Two electrons in an oblate quantum dot

Two electrons in a trap with frequencies 1, 1 and 2.5 have the relative Hamiltonian H = p² + ¼[x² + y² + 6.25z²] + λ/r on ℝ³, in oscillator units, with λ = 6. E₁ ≤ E₂ ≤ … are its singlet levels that are odd in z, with angular momentum 1 about that axis.

Bounds, including ρ, are rounded outwards (lower ones down, upper ones up). Gaps come from the printed numbers.

At λ = 0, the levels 2.5(i + ½) + (j + 1), with i odd and j = 1, 3, …, begin with 5.75 at (1, 1), 7.75 at (1, 3), 9.75 at (1, 5), 10.75 at (3, 1), 11.75 at (1, 7) and 12.75 at (3, 3). The tangent 6/r ≥ 9/2.74 − 3r²/2.74³ takes 0.58335 off each squared trap frequency, leaving modes 2.3805 and 0.6455. So E₁ ≥ 8.146 from 3.2847 + 1.5 × 2.3805 + 2 × 0.6455 and E₂ ≥ 9.437 from 3.2847 + 1.5 × 2.3805 + 4 × 0.6455.

Trial functions are rᵏ Y(l, m = 1) exp(−0.4r²), with θ the angle from the z axis and |l| ≤ k ≤ D. H sends rᵏ to [l(l + 1) − k(k + 1)]rᵏ⁻² + λrᵏ⁻¹ + (1.6k + 2.4)rᵏ + (−0.39 + 1.3125 cos²θ)rᵏ⁺², and between l = 2, 4 and 6, cos²θ has diagonal 3/7, 37/77, 27/55 and couplings √(8/147) and √(280/4719).

Levels rise with λ, and if Eₙ₊₁ ≥ ρ, a state with mean η < ρ and variance σ² proves Eₙ ≥ η − σ²/(ρ − η). So start from E₆ ≥ 12.75, and raise λ while the Ritz value of E₅ (D = 28) stays under that.
λ | Ritz values just below η | η − σ²/(ρ − η) | from here on
2.7 | 7.03, 8.87, 10.76, 11.89 | 12.6782 − (2.8×10⁻⁶)/(12.75 − 12.6782) | E₅ ≥ 12.678
4.6 | 7.86, 9.62, 11.44 | 12.6464 − (3.1×10⁻⁸)/(12.678 − 12.6464) | E₄ ≥ 12.646

At λ = 6, take ρ = 12.646. On the lowest three Ritz vectors, each negative eigenvalue μ of H − ρ against (H − ρ)² gives one of Lehmann's lower bounds ρ + 1/μ, from E₃ down. E₁'s gap is relative to its Coulomb shift 2.68.
D | functions | E₃ | E₂ | E₁ | σ² for E₁ | gap | time
4 | 4 | [8.91, 14.70] | [5.93, 11.90] | ≤ 8.729 | 1.1 | – | 8 ms
6 | 9 | [9.73, 13.54] | [8.33, 10.73] | ≤ 8.500 | 0.40 | – | 10 ms
8 | 16 | [10.21, 12.67] | [8.42, 10.33] | ≤ 8.445 | 0.10 | – | 10 ms
12 | 36 | [11.04, 12.01] | [10.101, 10.166] | [8.43225, 8.43315] | 0.0029 | 0.034% | 20 ms
16 | 64 | [11.884, 11.944] | [10.15798, 10.15889] | [8.4329518, 8.4329615] | 4.0×10⁻⁵ | 0.00036% | 40 ms
24 | 144 | [11.940896, 11.940922] | [10.15877000, 10.15877015] | [8.432959667, 8.432959669] | 2.9×10⁻⁹ | 7.5×10⁻⁸% | 80 ms
For E₁ alone, ρ = 9.437 would have served too. E₁'s trial state has weights 0.6737, 0.2662, 0.0519, 0.0073, 0.0008 in l = 2, 4, 6, 8, 10, and under 0.0001 in each other l.